The saturation field of a Heisenberg magnet on an infinite decorated chain of three sites per cell

Site i has spin sᵢ and spin vector Sᵢ (ħ = 1). H is the sum of h over all shifts of the site numbers by multiples of 3. When −BΣᵢ Sᵢᶻ is added, the fully polarized state is a ground state exactly when B ≥ B*. Enclose B* for
  (a) h = S₁·S₂ + S₂·S₃ + 3S₂·S₆ + 2S₃·S₄ + 3S₃·S₆, with spin 5/2 on sites 1 and 3; 1/2 on site 2
  (b) h = S₁·S₂ + S₂·S₃ + S₂·S₆ + S₃·S₄ + S₃·S₆, with all spins 1/2
  (c) h = S₁·S₂ + S₂·S₃ + S₂·S₆ + S₃·S₄ + S₃·S₆, with all spins 1
  (d) h = S₁·S₂ + S₂·S₃ + S₂·S₆ + 2S₃·S₄ + 2S₃·S₆, with all spins 3/2

Bounds are rounded outwards (lower ones down, upper ones up). Percentages come from the rounded numbers as printed.

(a) Put nᵢ = sᵢ − Sᵢᶻ ≥ 0 and let J be the couplings. Counted from the polarized state, the energy is Σ Jnᵢnⱼ + Σ (B − Σⱼ Jsⱼ)nᵢ plus the transverse exchange. With |A|² = A†A, that exchange is the cross part of W/2, where
  W = |S₁⁺ + S₂⁺|² + (1/2)|4S₂⁺ + S₆⁺|² + (1/2)|S₃⁺ + 4S₄⁺|² + 2|S₃⁺ + S₆⁺|² + |S₂⁺ + S₃⁺ + S₆⁺|² + translates.
The rest of W is Σ κᵢSᵢ⁻Sᵢ⁺, and Sᵢ⁻Sᵢ⁺ = nᵢ(2sᵢ + 1 − nᵢ) ≤ 2sᵢnᵢ. Both W and Σ Jnᵢnⱼ are nonnegative and can be dropped. So no number of flips lowers the energy once B ≥ Σⱼ Jsⱼ + κᵢsᵢ at every site:
site | Σⱼ Jsⱼ | κᵢ | field
1 | 11/2 | 1 + 8 = 9 | 28
2 | 25/2 | 1 + 8 + 1 = 10 | 35/2
3 | 22 | 1/2 + 1/2 + 2 + 2 + 1 + 1 = 7 | 79/2
So B* ≤ 79/2.

One magnon, made by Σ uᵢSᵢ⁻, lowers the energy if B < Σ Jsᵢsⱼ(uᵢ − uⱼ)²/Σ sᵢuᵢ². With u = (1, 1, 6), changing sign from cell to cell,
  B* ≥ [(5/4)·5² + (65/4)·7² + (75/4)·12²]/[3·1² + (5/2)·6²] = 7055/186 ≥ 37.9301.

Hence 37.9301 ≤ B* ≤ 39.5, a gap of 4.1% of the lower bound.

(b) Now
  W = |S₁⁺ + S₂⁺|² + (1/4)|S₃⁺ + 4S₄⁺|² + |S₂⁺ + S₃⁺ + S₆⁺|² + translates.
It is enough that B reach these fields:
site | Σⱼ Jsⱼ | κᵢ | field
1 | 1 | 1 + 4 = 5 | 7/2
2 | 3/2 | 1 + 1 = 2 | 5/2
3 | 5/2 | 1/4 + 1 + 1 = 9/4 | 29/8
So B* ≤ 29/8.

With u = (1, 0, 4), changing sign from cell to cell,
  B* ≥ [(1/4)·1² + (1/2)·4² + (1/4)·5² + (1/4)·8²]/[(1/2)·1² + (1/2)·4²] = 61/17 ≥ 3.5882.

Hence 3.5882 ≤ B* ≤ 3.625, a gap of 1.0% of the lower bound.

(c) Now
  W = |S₁⁺ + S₂⁺|² + (1/4)|S₃⁺ + 4S₄⁺|² + |S₂⁺ + S₃⁺ + S₆⁺|² + translates.
It is enough that B reach these fields:
site | Σⱼ Jsⱼ | κᵢ | field
1 | 2 | 1 + 4 = 5 | 7
2 | 3 | 1 + 1 = 2 | 5
3 | 5 | 1/4 + 1 + 1 = 9/4 | 29/4
So B* ≤ 29/4.

With u = (1, 0, 5), changing sign from cell to cell,
  B* ≥ [1² + 2·5² + 6² + 10²]/[1² + 5²] = 187/26 ≥ 7.1923.

Hence 7.1923 ≤ B* ≤ 7.25, a gap of 0.80% of the lower bound.

(d) Now
  W = |S₁⁺ + S₂⁺|² + (1/2)|S₃⁺ + 4S₄⁺|² + |S₃⁺ + S₆⁺|² + |S₂⁺ + S₃⁺ + S₆⁺|² + translates.
It is enough that B reach these fields:
site | Σⱼ Jsⱼ | κᵢ | field
1 | 9/2 | 1 + 8 = 9 | 18
2 | 9/2 | 1 + 1 = 2 | 15/2
3 | 12 | 1/2 + 1 + 1 + 1 + 1 = 9/2 | 75/4
So B* ≤ 75/4.

With u = (1, 0, 5), changing sign from cell to cell,
  B* ≥ [(9/4)·1² + (9/2)·5² + (9/2)·6² + (9/2)·10²]/[(3/2)·1² + (3/2)·5²] = 969/52 ≥ 18.6346.

Hence 18.6346 ≤ B* ≤ 18.75, a gap of 0.62% of the lower bound.